Quantum bond vibrations in a C₂₀H₁₄ skeleton with two six-membered rings, one seven-membered ring and one eight-membered ring

In a Su–Schrieffer–Heeger model without Coulomb terms, 20 π electrons in all, each of spin ½, move on 20 carbon atoms, bonded along 1–2–3–4–5–6–7–1, 4–16–15–14–13–5, 6–8–9–10–11–12–13, 11–20–19–18–17–12. The one-electron matrix h has −t on each of the 23 bonds, and each t is the coordinate of its own untruncated oscillator, with the potential (t − 1)²/κ and the quantum ω. In units of an unstrained bond's hopping, κ = 0.8 and ω = 0.2. Enclose the ground energy E, counted from the free oscillators' zero-point energy.

Bounds are rounded outwards (lower ones down, upper ones up), and both terms of a bond's energy are rounded so as to lower it. The tables' gaps come from the printed numbers.

At t = 1, det(x + h) = x²⁰ − 23x¹⁸ + 221x¹⁶ − 1161x¹⁴ − 2x¹³ + 3662x¹² + 26x¹¹ − 7161x¹⁰ − 128x⁹ + 8635x⁸ + 306x⁷ − 6152x⁶ − 372x⁵ + 2339x⁴ + 214x³ − 371x² − 44x + 9. The occupied Hückel levels are −2.478, −2.143, −1.843, −1.621, −1.452, −1.274, −1.133, −0.942, −0.616, −0.113, which give −27.230. A Lewis structure that doubles 1–7, 2–3, 4–16, 5–13, 6–8, 9–10, 11–20, 12–17, 14–15, 18–19, at t = 1.8, gives E ≤ −10·2.8 = −28.

At any geometry the electrons' energy is at least −tr|X|, with X = h − μ, and tr|X| ≤ tr(A + XA⁻¹X)/2 for every matrix A > 0. That is quadratic in the t's, so H lies above a set of softened harmonic oscillators. For μ = 0 and a diagonal A, each atom adds −A/2. A bond gains −ct², with c the mean of 1/A on its two atoms, and its ground energy is −c/(1 − κc) + (ω/2)(√(1 − κc) − 1).
A = 2.3, as in McClelland's bound, gives E ≥ −20·1.15 − 23(0.6667 + 0.0193) = −38.778. Better, take A = 2.2 on the 14 atoms with two bonds and 2.6 on the six atoms with three bonds:
ten bonds of type 2–2: c = 5/11, 1 − κc = 7/11, energy −0.7143 − 0.0203
eight bonds of type 2–3: c = 60/143, 1 − κc = 95/143, energy −0.6316 − 0.0185
five bonds of type 3–3: c = 5/13, 1 − κc = 9/13, energy −0.5556 − 0.0168
So E ≥ −(14·2.2 + 6·2.6)/2 − 10·0.7346 − 8·0.6501 − 5·0.5724 = −38.6088.

From above, relaxing the bonds to t = 1 + κp, with p the bond order, moves the levels to −3.57, −3.15, −2.76, −2.44, −2.12, −1.86, −1.70, −1.43, −1.01, −0.39, at an elastic cost of 6.856. From the unrounded levels, that determinant gives E ≤ −33.971, and mixing in states with one phonon and one electron–hole pair gives E ≤ −34.125 (40 ms). The unrounded levels' HOMO–LUMO gap goes from 0.390 to 0.969. The tables give upper minus lower bound relative to the upper bound's gain over Hückel, here 6.895. The choice A = |X|, with μ at the Fermi level, makes the inequality exact at one geometry. At the relaxed one its diagonal is 1.95, 1.98, 1.90, 2.28, 2.18, 2.22, 1.92, 1.84, 1.99, 1.87, 2.27, 2.23, 2.25, 1.96, 2.03, 1.95, 2.00, 2.01, 2.03, 1.97. The first two rows are worked above, and each later bound is a separate certificate with a full matrix A.
A | E ≥ | gap
a number | −38.778 | 67%
by number of bonds | −38.6088 | 65%
|X| with every t ≈ 1.47 | no bound: the oscillators are unstable | undefined
|X| at the relaxed geometry | −34.746 | 9.0%
optimized (30 ms) | −34.710 | 8.5%

At the relaxed geometry the comparison potential touches the true one and is convex, so for classical nuclei that geometry is the global minimum (to 10⁻⁶ in energy). The optimized A leaves frequencies of 0.44 to 0.83 times ω. Against the determinant it loses 0.739, 4.2% of that in the potential's minimum and 95.8% in zero-point energy, while the phonon admixture gains 0.154. Uncertified:
bonds | Hückel p | relaxed t | mean t in the lower bound
1–2 | 0.55 | 1.35 | 1.38
1–7 | 0.73 | 1.66 | 1.61
2–3 | 0.74 | 1.67 | 1.62
3–4 | 0.48 | 1.31 | 1.34
4–5 | 0.56 | 1.48 | 1.45
4–16 | 0.57 | 1.47 | 1.46
5–6 | 0.40 | 1.26 | 1.30
5–13 | 0.57 | 1.47 | 1.45
6–7 | 0.52 | 1.34 | 1.37
6–8 | 0.65 | 1.62 | 1.53
8–9 | 0.55 | 1.35 | 1.41
9–10 | 0.75 | 1.67 | 1.60
10–11 | 0.44 | 1.28 | 1.33
11–12 | 0.55 | 1.47 | 1.44
11–20 | 0.61 | 1.51 | 1.48
12–13 | 0.36 | 1.24 | 1.26
12–17, 13–14 | 0.65 | 1.53 | 1.51
14–15 | 0.63 | 1.51 | 1.50
15–16 | 0.70 | 1.56 | 1.54
17–18 | 0.65 | 1.52 | 1.52
18–19 | 0.66 | 1.53 | 1.51
19–20 | 0.66 | 1.53 | 1.53

one change | range of relaxed t | E ≥, relaxed A | E ≥, optimized A | E ≤ | gap
ω = 0.03 | as above | −34.088 | −34.087 | −33.996 | 1.3%
ω = 0.3 | as above | −35.132 | −35.057 | −34.191 | 12%
ω = 0.5 | as above | −35.906 | −35.717 | −34.308 | 20%
ω = 1 | as above | −37.840 | −37.232 | −34.540 | 37%
κ = 0.1 | 1.03 to 1.08 | −28.196 | −28.193 | −28.090 | 12%
κ = 0.2 | 1.07 to 1.15 | −29.152 | −29.142 | −28.949 | 11%
κ = 0.3 | 1.10 to 1.23 | −30.099 | −30.082 | −29.808 | 11%
κ = 1.2 | 1.33 to 2.06 | −38.420 | −38.378 | −37.619 | 7.3%
κ = 1.5 | 1.39 to 2.35 | unstable | −41.128 | −40.267 | 6.6%